Two electrons and a fixed charge of −0.5 in a trap, lowest ³S state: a two-sided bound from Temple's inequality, and the terms that raise the lower bound

Electrons 1 and 2 move around a fixed centre of charge −0.5. Their distances from it are a and b, and from each other u, and ∇ acts on the coordinates of both. A harmonic trap of frequency 1.5 pulls both towards the centre. E is the lowest level with orbital angular momentum 0 whose spatial wave function is antisymmetric in 1 and 2. In atomic units
  H = −∇²/2 + V, with V = 1/(2a) + 1/(2b) + 1/u + 9a²/8 + 9b²/8.
The task is to bound E from both sides, without a basis set. Proved bounds are rounded outwards at each step, starting from unrounded values. The window and the final percentages come from the printed energies, and a number after “at most” is rounded up.

Use Hylleraas's coordinates s = a + b, t = a − b and u. Let p = ab, and let c = (a² + b² − u²)/(2ab) be the cosine of the angle at the centre. So V = 1/u + s/(2p) + 9s²/16 + 9t²/16, and the configurations are |t| ≤ u ≤ s. The lowest state is unique and has no nodes beyond those that its symmetry forces, so it is χ times a function of s, t and u that is even in t, where χ = st. As ∇²χ = 0, ∇²(χf) = χΔf, where Δf = ∇²f + 2∇χ·∇f/χ. Then
  |∇s|² = 2, |∇t|² = 2, |∇u|² = 2, ∇s·∇t = 0, ∇s·∇u = s(1 − c)/u, ∇t·∇u = t(1 + c)/u, Δs = 4/s + 2s/p, Δt = 4/t − 2t/p, Δu = 8/u.

Let E₁ be the next level among states of this form, or the start of their continuum if there is none. On these states (H − E)(H − E₁) ≥ 0, as no level lies between. For a trial state with mean ⟨H⟩ < E₁ and variance σ² = ⟨H²⟩ − ⟨H⟩², that gives
  ⟨H⟩ − σ²/(E₁ − ⟨H⟩) ≤ E ≤ ⟨H⟩ (Temple's inequality).
E₁ may be replaced by a proved lower bound that is still above ⟨H⟩, but not by a variational estimate, which is too high. So first bound E₁ from below.

Leaving out the nonnegative terms 1/(2a) + 1/(2b) + 1/u can only lower each level. What is left is K = −∇²/2 + 9a²/8 + 9b²/8. This is an oscillator of frequency 1.5 in six dimensions, in which the two lowest states of this symmetry have 2 and 4 quanta. This proves E₁ ≥ 10.5.

So use E₁ ≥ 10.5. Now take ψ = χP exp(−S). For any function g,
  H(χg exp(−S)) = χ(Wg + ∇S·∇g − Δg/2) exp(−S), with W = V + ΔS/2 − |∇S|²/2.
The variance is the mean square of Hψ/ψ − ⟨H⟩, the deviation of the local energy. Each round shows how much of it lies in a few regions, but chooses its term by scanning a fixed list of 23 terms for P and 4 for S. A constant in a denominator is tried at two values, and the better is used. Terms are ranked by the lower bound that they give. The best term, one of the next four, the one with the lowest ⟨H⟩ and a few drawn at random are shortlisted and optimized more thoroughly, and the best of them is kept. A large variational calculation, which is no part of the proof, is done first to set the regions and the constants, to measure gains and to judge when to stop.
The tables below are only computed. Those of the shortlists use unrounded values, and leave out near-ties with the best. For each state that is kept, P is optimized again after S is rounded, and ⟨H⟩ and σ² are enclosed by quadrature with rigorous error bounds.

Start with S = 0.33(s² + t²) and P = 1.
Then ⟨H⟩ ≈ 9.3609 and σ² ≤ 0.441. Temple's correction is at most 0.441/1.13 ≤ 0.391, which proves 8.969 ≤ E ≤ 9.361.

Round 1. Of six regions, which may overlap, those with the most variance are:
  region | probability | share of σ² | mean deviation there
  min(a, b) < 0.4 | 14% | 75% | 0.9
  s < 1.5 | 4% | 27% | 1.0
  c > 0.8 | 10% | 12% | 0.38
With S = α(s² + t²), some shortlisted terms for P have these values of ∇S·∇g − Δg/2:
  g = t²: −6 + 2t²/p + 8αt²
  g = s²: −6 − 2s²/p + 8αs²
  g = t⁶: −42t⁴ + 6t⁶/p + 24αt⁶
  g = st²u: −st²(7 + c)/u − 6su − 2t²u/s + st²u/p + 2αs³t²(1 − c)/u + 2αst⁴(1 + c)/u + 12αst²u
  g = s: −2/s − s/p + 4αs
With all the parameters optimized again for each shortlisted term:
  term | its coefficient | ⟨H⟩ | σ² | lower bound
  t² in P | −0.071 | 9.3461 | 0.161 | 9.207
  s² in P | 0.19 | 9.3366 | 0.0643 | 9.281
  t⁶ in P | −0.00088 | 9.3568 | 0.363 | 9.039
  st²u in P | −0.0072 | 9.3533 | 0.336 | 9.060
  u² in S | −0.031 | 9.3552 | 0.421 | 8.987
  s in P | 1.1 | 9.3356 | 0.0590 | 9.285
  s in S | −0.40 | 9.3357 | 0.0552 | 9.288
Keep s in S, although s in P gives a lower ⟨H⟩. Rounded, S = 0.397(s² + t²) − 0.4s and P = 1.
Then ⟨H⟩ ≈ 9.33569 and σ² ≤ 0.0553. Temple's correction is at most 0.0553/1.16 ≤ 0.0477, which proves 9.2879 ≤ E ≤ 9.3357.

Round 2. Of six regions, which may overlap, those with the most variance are:
  region | probability | share of σ² | mean deviation there
  u < 1 | 7% | 55% | 0.52
  min(a, b) < 0.4 | 12% | 10% | −0.06
  c > 0.8 | 10% | 58% | 0.41
With S = α(s² + t²) + βs, some shortlisted terms for P have these values of ∇S·∇g − Δg/2:
  g = u²: −10 + 2βs(1 − c) + 4αs²(1 − c) + 4αt²(1 + c)
  g = u: −4/u + βs(1 − c)/u + 2αs²(1 − c)/u + 2αt²(1 + c)/u
With all the parameters optimized again for each shortlisted term:
  term | its coefficient | ⟨H⟩ | σ² | lower bound
  u² in P | 0.051 | 9.32765 | 0.0287 | 9.3032
  u/(3 + u) in P | 0.94 | 9.32623 | 0.0129 | 9.3152
  u in P | 0.18 | 9.32548 | 0.0113 | 9.3159
Keep u in P. Rounded, S = 0.415(s² + t²) − 0.4s and P = 1 + 0.2u.
Then ⟨H⟩ ≈ 9.325635 and σ² ≤ 0.0117. Temple's correction is at most 0.0117/1.17 ≤ 0.0100, which proves 9.31563 ≤ E ≤ 9.32564.

Round 3. Of six regions, which may overlap, those with the most variance are:
  region | probability | share of σ² | mean deviation there
  min(a, b) < 0.4 | 12% | 42% | −0.05
  s < 1.5 | 3% | 24% | −0.18
  max(a, b) > 2.5 | 3% | 12% | −0.20
With S = α(s² + t²) + βs, some shortlisted terms for P have these values of ∇S·∇g − Δg/2:
  g = st²u: −st²(7 + c)/u − 6su − 2t²u/s + st²u/p + βs²t²(1 − c)/u + 2βt²u + 2αs³t²(1 − c)/u + 2αst⁴(1 + c)/u + 12αst²u
  g = t²u²: −2t²(7 + 2c) − 6u² + 2t²u²/p + 2βst²(1 − c) + 4αs²t²(1 − c) + 4αt⁴(1 + c) + 8αt²u²
  g = t²u/s²: −4t²(1 + c)/(s²u) − 6u/s² − 2t²u/s⁴ + 4t²u/(s²p) + βt²(1 − c)/(su) − 4βt²u/s³ + 2αt⁴(1 + c)/(s²u) + 2αt²(1 − c)/u
  g = u²/s: −2(4 + c)/s + u²/(sp) + 2β(1 − c) − 2βu²/s² + 4αs(1 − c) + 4αt²(1 + c)/s − 4αu²/s
With all the parameters optimized again for each shortlisted term:
  term | its coefficient | ⟨H⟩ | σ² | lower bound
  st²u in P | 0.0040 | 9.325147 | 0.00814 | 9.31822
  t²u² in P | 0.0022 | 9.325342 | 0.0102 | 9.31665
  t²u/s² in P | −0.069 | 9.324634 | 0.00261 | 9.32241
  u²/s in P | −0.082 | 9.325352 | 0.00881 | 9.31785
Keep t²u/s² in P. Rounded, S = 0.395(s² + t²) − 0.27s and P = 1 + 0.21u − 0.07t²u/s².
Then ⟨H⟩ ≈ 9.324627 and σ² ≤ 0.00263. Temple's correction is at most 0.00263/1.17 ≤ 0.00225, which proves 9.32237 ≤ E ≤ 9.32463.

Round 4. Of six regions, which may overlap, those with the most variance are:
  region | probability | share of σ² | mean deviation there
  min(a, b) < 0.4 | 12% | 41% | 0.015
  s < 1.5 | 3% | 19% | 0.06
  c > 0.8 | 8% | 18% | 0.016
With S = α(s² + t²) + βs, some shortlisted terms for P have these values of ∇S·∇g − Δg/2:
  g = t⁴: −20t² + 4t⁴/p + 16αt⁴
  g = s: −2/s − s/p + 2β + 4αs
  g = su: s(c − 5)/u − 2u/s − su/p + βs²(1 − c)/u + 2βu + 2αs³(1 − c)/u + 2αst²(1 + c)/u + 4αsu
With all the parameters optimized again for each shortlisted term:
  term | its coefficient | ⟨H⟩ | σ² | lower bound
  u²/s in P | no gain (meaning under about 1% of what is left to gain)
  t⁴ in P | 0.00037 | 9.324618 | 0.00256 | 9.32244
  st²u in P | 0.0021 | 9.324523 | 0.00168 | 9.32309
  s in P | 0.12 | 9.324434 | 0.00164 | 9.32304
  t² in S | −0.0083 | 9.324529 | 0.00215 | 9.32270
  su in P | −0.026 | 9.324455 | 0.00177 | 9.32295
Keep st²u in P, although s in P gives a lower ⟨H⟩. Rounded, S = 0.402(s² + t²) − 0.3s and P = 1 + 0.21u − 0.065t²u/s² + 0.002st²u.
Then ⟨H⟩ ≈ 9.324555 and σ² ≤ 0.00175. Temple's correction is at most 0.00175/1.17 ≤ 0.00150, which proves 9.32305 ≤ E ≤ 9.32456.

Round 5. Of six regions, which may overlap, those with the most variance are:
  region | probability | share of σ² | mean deviation there
  min(a, b) < 0.4 | 12% | 39% | 0.004
  s < 1.5 | 3% | 16% | 0.010
  c > 0.8 | 8% | 23% | 0.005
With S = α(s² + t²) + βs, some shortlisted terms for P have these values of ∇S·∇g − Δg/2:
  g = t²: −6 + 2t²/p + 8αt²
With all the parameters optimized again for each shortlisted term:
  term | its coefficient | ⟨H⟩ | σ² | lower bound
  t² in P | −0.0072 | 9.324569 | 0.00167 | 9.32315
  u in S | 0.062 | 9.324384 | 0.00111 | 9.32344
  u/(1 + s) in P | 0.28 | 9.324397 | 0.00102 | 9.32353
  t² in S | 0.0048 | 9.324555 | 0.00168 | 9.32313
  u² in P | −0.013 | 9.324388 | 0.00116 | 9.32340
Keep u/(1 + s) in P, although u in S gives a lower ⟨H⟩. Rounded, S = 0.402(s² + t²) − 0.34s and P = 1 + 0.1u − 0.072t²u/s² + 0.0028st²u + 0.31u/(1 + s).
Then ⟨H⟩ ≈ 9.3243895 and σ² ≤ 0.00103. Temple's correction is at most 0.00103/1.17 ≤ 8.81×10⁻⁴, which proves 9.323508 ≤ E ≤ 9.324390.
In one more round, the best term closes less than a fifth of the gap from the last table's best bound to the large calculation's E, so stop here.

The window is 8.8×10⁻⁴ wide. The large variational calculation gives E ≈ 9.324309 and E₁ ≤ 11.99 (computed). So 91% of the window lies below E, and a better bound on E₁ could cut Temple's correction by at most 56%.